Sobolev-type inequalities for a sextic-plus-octic potential in three dimensions

(a) A particle in three dimensions has H = −∇² + V with V = r⁸/4 + r⁶/4 (ħ²/2m = 1). E₀ is its lowest energy with angular momentum ℓ = 1. Bound E₀ from below by integrals over the classically allowed region.
(b) As in (a), with V = r⁸/4 + r⁶.
(c) As in (a), with V = r⁸/4 + 4r⁶.

Bounds are rounded outwards (lower ones down, upper ones up), and integrals are rounded up. Gaps and percentages come from the rounded numbers as printed.

(a) Writing ψ = rYf(r), with Y a spherical harmonic, makes f a radial function in 5 dimensions, with ∇²f = f″ + 4f′/r and weight r⁴.

On the line, a well −v binds with energy at most κ², where κ^(2p − 1) = Cₚ∫vᵖ, C₁ = 1/2, C₂ = 3/16 and C₃ = 5/36 (Keller's sharp form of Sobolev's inequality). In the variable ln r, H ≥ μ says that the well r²(μ − V) binds with κ ≤ 3/2. V increases, so for μ = V(R) it is enough that Cₚ∫r^(2p − 1)(μ − V)ᵖ dr over (0, R) is at most (3/2)^(2p − 1).

With r = Rs, μ − V = a(1 − s⁸) + b(1 − s⁶), where a = R⁸/4 and b = R⁶/4. Let Iₚ = ∫r^(2p − 1)(μ − V)ᵖ over (0, R).

I₁ = R²(2a/5 + 3b/8) = R¹⁰/10 + 3R⁸/32. At R = 1.34, with each term rounded up, that is at most 1.867 + 0.975 = 2.842, within the allowed 3, so E₀ ≥ (1/4)·1.34⁸ + (1/4)·1.34⁶ > 4.04.

I₂ = R⁴(2a²/15 + 11ab/45 + 9b²/80) = R²⁰/120 + 11R¹⁸/720 + 9R¹⁶/1280. At R = 1.41, with each term rounded up, that is at most 8.04 + 7.42 + 1.72 = 17.18, within the allowed 18, so E₀ ≥ (1/4)·1.41⁸ + (1/4)·1.41⁶ > 5.87.

I₃ = R⁶(64a³/1155 + 58a²b/385 + 187ab²/1365 + b³/24) = R³⁰/1155 + 29R²⁸/12320 + 187R²⁶/87360 + R²⁴/1536. At R = 1.39, with each term rounded up, that is at most 16.9 + 23.78 + 11.2 + 1.77 = 53.65, within the allowed 2187/40, so E₀ ≥ (1/4)·1.39⁸ + (1/4)·1.39⁶ > 5.28.

Upper bound. The mean energy of any trial state is at least E₀. The state f = e^(−ar²/2) has ⟨rⁿ⁺²⟩/⟨rⁿ⟩ = (n + 5)/(2a), and kinetic energy 5a/2. So ⟨H⟩ = 5a/2 + 3465/(64a⁴) + 315/(32a³), which has a minimum near a = 2.59, and a = 5/2 gives E₀ ≤ 25/4 + 693/500 + 63/100 = 4133/500 < 8.27.

A more flexible state does better. Take f = (1 + 7r²/4)φ with φ = e^(−7r²/4), so that f′/φ = −49r³/8. Averaging over the normalized φ², ⟨rⁿ⁺²⟩/⟨rⁿ⟩ = (n + 5)/7, so ⟨r²⟩ = 5/7, ⟨r⁴⟩ = 5/7, ⟨r⁶⟩ = 45/49, ⟨r⁸⟩ = 495/343, ⟨r¹⁰⟩ = 6435/2401 and ⟨r¹²⟩ = 96525/16807. Then
  norm = ⟨49r⁴/16 + 7r²/2 + 1⟩ = 35/16 + 5/2 + 1 = 91/16
  kinetic = ⟨2401r⁶/64⟩ = 2205/64
  potential = ⟨49r¹²/64 + 105r¹⁰/64 + 9r⁸/8 + r⁶/4⟩ = 96525/21952 + 96525/21952 + 4455/2744 + 45/196 = 2385/224
and E₀ ≤ (2205/64 + 2385/224)/(91/16) = 20205/2548 < 7.93.

So 5.87 ≤ E₀ ≤ 7.93, a gap of 26% of the height above the bottom of the well. Numerically (uncertified) E₀ ≈ 7.820. On the same scale the lower bounds 4.04, 5.87 and 5.28 miss it by 48%, 25% and 32%, and the upper bounds 8.27 and 7.93 by 5.8% and 1.4%.

(b) With r = Rs, μ − V = a(1 − s⁸) + b(1 − s⁶), where a = R⁸/4 and b = R⁶.

I₁ = R²(2a/5 + 3b/8) = R¹⁰/10 + 3R⁸/8. At R = 1.24, with each term rounded up, that is at most 0.86 + 2.097 = 2.957, within the allowed 3, so E₀ ≥ (1/4)·1.24⁸ + 1.24⁶ > 5.03.

I₂ = R⁴(2a²/15 + 11ab/45 + 9b²/80) = R²⁰/120 + 11R¹⁸/180 + 9R¹⁶/80. At R = 1.305, with each term rounded up, that is at most 1.72 + 7.37 + 7.97 = 17.06, within the allowed 18, so E₀ ≥ (1/4)·1.305⁸ + 1.305⁶ > 7.04.

I₃ = R⁶(64a³/1155 + 58a²b/385 + 187ab²/1365 + b³/24) = R³⁰/1155 + 29R²⁸/3080 + 187R²⁶/5460 + R²⁴/24. At R = 1.28, with each term rounded up, that is at most 1.43 + 9.46 + 21 + 15.59 = 47.48, within the allowed 2187/40, so E₀ ≥ (1/4)·1.28⁸ + 1.28⁶ > 6.19.

Upper bound. The state f = e^(−ar²/2) has ⟨rⁿ⁺²⟩/⟨rⁿ⟩ = (n + 5)/(2a), and kinetic energy 5a/2. So ⟨H⟩ = 5a/2 + 3465/(64a⁴) + 315/(8a³), which has a minimum near a = 2.96, and a = 3 gives E₀ ≤ 15/2 + 385/576 + 35/24 = 5545/576 < 9.63.

So 7.04 ≤ E₀ ≤ 9.63, a gap of 28% of the height above the bottom of the well. Numerically (uncertified) E₀ ≈ 9.229. On the same scale the lower bounds 5.03, 7.04 and 6.19 miss it by 45%, 24% and 33%, and the upper by 4.3%.

(c) With r = Rs, μ − V = a(1 − s⁸) + b(1 − s⁶), where a = R⁸/4 and b = 4R⁶.

I₁ = R²(2a/5 + 3b/8) = R¹⁰/10 + 3R⁸/2. At R = 1.08, with each term rounded up, that is at most 0.216 + 2.777 = 2.993, within the allowed 3, so E₀ ≥ (1/4)·1.08⁸ + 4·1.08⁶ > 6.8.

I₂ = R⁴(2a²/15 + 11ab/45 + 9b²/80) = R²⁰/120 + 11R¹⁸/45 + 9R¹⁶/5. At R = 1.14, with each term rounded up, that is at most 0.12 + 2.59 + 14.65 = 17.36, within the allowed 18, so E₀ ≥ (1/4)·1.14⁸ + 4·1.14⁶ > 9.4.

I₃ = R⁶(64a³/1155 + 58a²b/385 + 187ab²/1365 + b³/24) = R³⁰/1155 + 29R²⁸/770 + 748R²⁶/1365 + 8R²⁴/3. At R = 1.12, with each term rounded up, that is at most 0.03 + 0.9 + 10.44 + 40.48 = 51.85, within the allowed 2187/40, so E₀ ≥ (1/4)·1.12⁸ + 4·1.12⁶ > 8.5.

Upper bound. The state f = e^(−ar²/2) has ⟨rⁿ⁺²⟩/⟨rⁿ⟩ = (n + 5)/(2a), and kinetic energy 5a/2. So ⟨H⟩ = 5a/2 + 3465/(64a⁴) + 315/(2a³), which has a minimum near a = 3.81, and a = 7/2 gives E₀ ≤ 35/4 + 495/1372 + 180/49 = 4385/343 < 12.8.

So 9.4 ≤ E₀ ≤ 12.8, a gap of 28% of the height above the bottom of the well. Numerically (uncertified) E₀ ≈ 12.20. On the same scale the lower bounds 6.8, 9.4 and 8.5 miss it by 44%, 23% and 30%, and the upper by 4.9%.